The Neumann gap of a polyomino of 14 squares

· · · · A
· · · B C
D E F G H
I J K L ·
M N · · ·

With ∂ψ/∂n = 0 on the boundary of these 14 unit squares, the continuum −∇² has λ₁ = 0. Bound λ₂. Does the Payne–Weinberger bound for convex regions survive?

Bounds are rounded outwards (lower ones down, upper ones up). Widths come from the printed bounds.

Let m be the mean of ψ on a square. Over adjacent pairs, Σ(m − m′)² ≤ ∫|∇ψ|², and the variance within the squares is at most ∫|∇ψ|²/π². Adding the variances between and within them gives 1/λ₂ ≤ 1/a + 1/π², where a is the gap of the squares' graph Laplacian.

Dropping CH, IJ, JK, KL and MN leaves a tree. Join every pair of squares by its path. By Cauchy–Schwarz, 14/a is at most the largest total length of the paths through one link.

link | smaller side | sizes | each side's summed distances to it | total length
EF | DEIJMN | 6, 8 | 9, 15 | 6×8 + 8×9 + 6×15 = 210
FG | ABCGHL | 6, 8 | 8, 16 | 6×8 + 8×8 + 6×16 = 208
BG | ABC | 3, 11 | 3, 26 | 3×11 + 11×3 + 3×26 = 144
DE | DIM | 3, 11 | 3, 26 | 3×11 + 11×3 + 3×26 = 144
BC | AC | 2, 12 | 1, 37 | 2×12 + 12×1 + 2×37 = 110
DI | IM | 2, 12 | 1, 37 | 2×12 + 12×1 + 2×37 = 110
EJ | JN | 2, 12 | 1, 29 | 2×12 + 12×1 + 2×29 = 94
AC | A | 1, 13 | 0, 49 | 13 + 49 = 62
IM | M | 1, 13 | 0, 49 | 13 + 49 = 62
JN | N | 1, 13 | 0, 41 | 13 + 41 = 54
GH | H | 1, 13 | 0, 31 | 13 + 31 = 44
GL | L | 1, 13 | 0, 31 | 13 + 31 = 44
FK | K | 1, 13 | 0, 29 | 13 + 29 = 42

So a ≥ 1/15 and λ₂ ≥ 0.0662. The full Laplacian has the diagonal (1, 2, 3, 2, 3, 3, 4, 2, 3, 4, 3, 2, 2, 2). With 0.189 taken off it, the pivots are 0.811, 1.81, 1.03, 1.81, 2.26, 2.37, 2.54, −0.096, 2.14, 2.70, 2.71, 4.73, 1.18, 0.0096. Only H's is negative, so a > 0.189 and λ₂ ≥ 0.185. From above, try a bilinear ψ with these corner values:

  ·   ·   ·   ·  23  23
  ·   ·   ·  16  19  21
−15 −12  −5   8  15  17
−15 −13  −6   2  10  16
−16 −15 −10   1   4   ·
−17 −16 −15   ·   ·   ·

Summed from A to N, ∫|∇ψ|² = (64 + 382 + 120 + 40 + 300 + 760 + 520 + 166 + 28 + 274 + 588 + 280 + 12 + 124)/6 = 1829/3, ∫ψ² = (16672 + 7756 + 11724 + 6826 + 3066 + 376 + 3016 + 7648 + 7846 + 4492 + 672 + 784 + 9222 + 7114)/36 = 43607/18 and ∫ψ = −1/2. Without its mean, ψ gives λ₂ ≤ 0.252. On triangles of diameter h, Crouzeix–Raviart elements with Liu's correction, and conforming linear ones, give these lower and upper bounds:

h | edges | lower | upper | width/upper | time
1 | 94 | 0.205 | 0.252 | 19% | 6 ms
1/2 | 356 | 0.217 | 0.236 | 8.1% | 10 ms
1/4 | 1384 | 0.2226 | 0.2293 | 2.9% | 20 ms
1/8 | 5456 | 0.2245 | 0.2272 | 1.2% | 0.2 s (also bounding λ₃ to λ₆)

The farthest corners are 5 apart across and 5 in height. For a convex region, Payne and Weinberger would give λ₂ ≥ π²/50 = 0.197. Here it happens to hold, since λ₂ ≥ 0.2245.